The saturation field of the extended Hubbard model on the checkerboard lattice

Spin-½ electrons move on an infinite two-dimensional lattice with sites A and B in each cell. Each cell's bonds, with the far end's cell offset in brackets, are of two types:
  α (sides): A–B, A–B(1,0), B–A(0,1), A–B(1,−1), with t = 1, V = −0.5
  β (diagonals): A–A(1,0), B–B(0,1), with t = 0.25, V = −0.12
Each site has six bonds.

  H = Σ_bonds [−t T_ij + V q_i q_j] + Σ_sites (U/2) q_i²,

with T_ij = Σ_σ (c†_iσ c_jσ + h.c.) and q_i = n_i − 1. Here U = 8. There is n = 1 electron per site. A field adds −ω times the total Sᶻ. What is the least ω = ω_c at which the state with all spins up is a ground state?

Bounds are rounded outwards (lower ones down, upper ones up), and Lanczos's values of Δ up; a tiny safety margin can shift even round values. Percentages come from the printed bounds.

A lower bound on ω_c. The polarized state cannot hop, and is an eigenstate of H with energy 0 per site. If one flipped spin changes H by Δ, a dilute gas of them wins for ω < −Δ. Apply S⁻_A − S⁻_B, summed over the cells R with phase exp(ik·R) at k = (0, 0). Lanczos's recursion from this state has the diagonal elements 0, 8.5, 32392/4025, ≈7.9810, ≈8.0127 and squared couplings 16, 20.125, ≈14.912, ≈17.719. Numbers marked ≈ are rounded from exact fractions, which the later steps use. Two vectors give Δ = 4.25 − √(18.0625 + 16) ≤ −1.5863, and further ones −1.9078, −1.9726 and −1.9897.
A larger basis has every configuration, up to translation, that H reaches in a few steps from a flip within one site. With 158 of them, the lowest Δ is about −1.995 at k = (0, 0), −1.708 at (0, π/2), −1.041 at (0, π), −1.748 at (π/3, π/3), −1.234 at (2π/3, 2π/3), −1.005 at (π, π/2) and −0.967 at (π, π). At k = (0, 0) the proved bounds are:
steps | configurations | ω_c is at least
1 | 14 | 1.7040
2 | 46 | 1.9733
3 | 94 | 1.9926
4 | 158 | 1.9948
6 | 334 | 1.9951
Going on to 878 configurations adds nothing at this precision.
The flip can also fall apart. A hole at k = (0, 0) changes H by at most 0.5000, and a distant down electron at k = (0, 0) by at most −0.5000, which together prove nothing.

An upper bound. Spread the terms of one cell of H − ωSᶻ − μ Σ q_i over equivalent places in a cluster operator h, or in several (I, II, …). The whole is then a positive sum of symmetric copies of these, so if all spins up is lowest in each, it is an exact ground state. The table has the least ω for which this was proved, with each type of term's total shared equally and with the shares optimized. In equal sharing, each of several clusters counts once for every symmetric copy that it has per cell. All sites are equivalent. Sites are named by position, so B10 is site B of cell (1,0).
row | sites | bonds | equal weights | optimized | excess over 1.9951 | seconds
(a) | A00 B00; A00 A10 | 1α; 1β | 7.701 | 5.235 | 162% | <0.1
(b) | A01 B10 A11 | 2α 1β | 4.356 | 3.650 | 83% | <0.1
(c) | A01 B10 A11 B11 | 4α 2β | 3.342 | 3.342 | 68% | <0.1
(d) | A01 B01 B10 A11 B11 | 5α 2β | 3.689 | 2.997 | 50% | 0.6
(e) | A01 B01 A02 B10 A11 B11 | 7α 2β | 3.292 | 2.835 | 42% | 1
(f) | A01 A02 B10 A11 B11 A12 | 6α 3β | 4.179 | 2.758 | 38% | 0.9
(g) | A01 A02 B10 A11 B11 A12 B12 | 8α 4β | 3.559 | 2.655 | 33% | 3

Row (a), with sites numbered from 1 as listed, has bonds α 12 in I and β 12 in II. At ω = 5.24 and μ = 0, take
  h on I = −4 T_12 + 7.102(q_1² + q_2²)/2 − 2 q_1 q_2 − 9.313(Sᶻ_1 + Sᶻ_2)/2.
  h on II = −0.5 T_12 + 0.898(q_1² + q_2²)/2 − 0.24 q_1 q_2 − 1.167(Sᶻ_1 + Sᶻ_2)/2.
All spins up has −4.6565 and −0.5835. With Sᶻ lower by ½, 1, 3/2, … the lowest levels exceed that by about 1.88, 0.004, 6.54, 9.31 on I; 0.24, 0.002, 0.82, 1.17 on II. So ω_c ≤ 5.24. The table's 5.235 has a separate certificate, not shown, with less rounded coefficients.

Row (b) has bonds α 12 23, β 13. At ω = 3.65 and μ = 0, take
  h = −4(T_12 + T_23)/2 − 0.5 T_13 + 1.935(q_1² + q_3²)/2 + 6.065 q_2² − 2(q_1 q_2 + q_2 q_3)/2 − 0.24 q_1 q_3 + 0.333(q_1 + q_3)/2 − 0.333 q_2 − 3.65(Sᶻ_1 + Sᶻ_3)/2 − 3.65 Sᶻ_2.
All spins up has −3.65. The levels exceed that by about 0.42, 0.0006, 0.66, 1.56, 5.60, 7.30. So ω_c ≤ 3.65.

Row (e) has bonds α 12 14 16 23 36 45 56, β 15 46. At ω = 2.84 and μ = −0.578, take
  h = −0.546(T_12 + T_36)/2 − 0.69(T_14 + T_56)/2 − 2.615 T_16 − 0.051 T_23 − 0.098 T_45 − 0.5(T_15 + T_46)/2 + 7.006(q_1² + q_6²)/2 + 0.403(q_2² + q_3²)/2 + 0.591(q_4² + q_5²)/2 + 2.38(q_1 q_2 + q_3 q_6)/2 + 1.967(q_1 q_4 + q_5 q_6)/2 − 6.205 q_1 q_6 − 0.028 q_2 q_3 − 0.114 q_4 q_5 − 0.24(q_1 q_5 + q_4 q_6)/2 + 0.543(q_1 + q_6)/2 + 0.064(q_2 + q_3)/2 + 0.549(q_4 + q_5)/2 − 4.597(Sᶻ_1 + Sᶻ_6)/2 − 0.458(Sᶻ_2 + Sᶻ_3)/2 − 0.625(Sᶻ_4 + Sᶻ_5)/2.
All spins up has −2.84. The levels exceed that by about 0.07, 0.002, 0.02, 0.004, 0.02, 0.005, 0.30, 0.60, 1.13, 1.43, 5.01, 5.68. So ω_c ≤ 2.84. The table's 2.835 has a separate certificate.

Row (f) has bonds α 13 15 25 34 45 56, β 14 26 35. At ω = 2.76 and μ = 0.001, take
  h = −0.835(T_13 + T_34)/2 − 1.673(T_15 + T_45)/2 − 1.492(T_25 + T_56)/2 − 0.239 T_14 − 0.166 T_26 − 0.095 T_35 + 2.004(q_1² + q_4²)/2 + 0.617(q_2² + q_6²)/2 + 0.524 q_3² + 4.855 q_5² − 2.178(q_1 q_3 + q_3 q_4)/2 + 0.243(q_1 q_5 + q_4 q_5)/2 − 0.065(q_2 q_5 + q_5 q_6)/2 − 0.58 q_1 q_4 − 0.919 q_2 q_6 + 1.259 q_3 q_5 + 0.143(q_1 + q_4)/2 − 0.002(q_2 + q_6)/2 − 0.071 q_3 − 0.072 q_5 − 1.731(Sᶻ_1 + Sᶻ_4)/2 − 1.03(Sᶻ_2 + Sᶻ_6)/2 − 0.577 Sᶻ_3 − 2.182 Sᶻ_5.
All spins up has −2.76. The levels exceed that by about 0.07, 0.0009, 0.05, 0.14, 0.45, 0.61, 1.12, 1.47, 2.12, 2.43, 4.85, 5.52. So ω_c ≤ 2.76. The table's 2.758 has a separate certificate.

Row (g) is best, and equal weights reach only 3.292. Result: 1.9951 ≤ ω_c ≤ 2.655. So no larger complex can lie more than 0.6599 per flip below the best of the trial states. The upper bound comes from row (g), by a separate certificate that is not shown.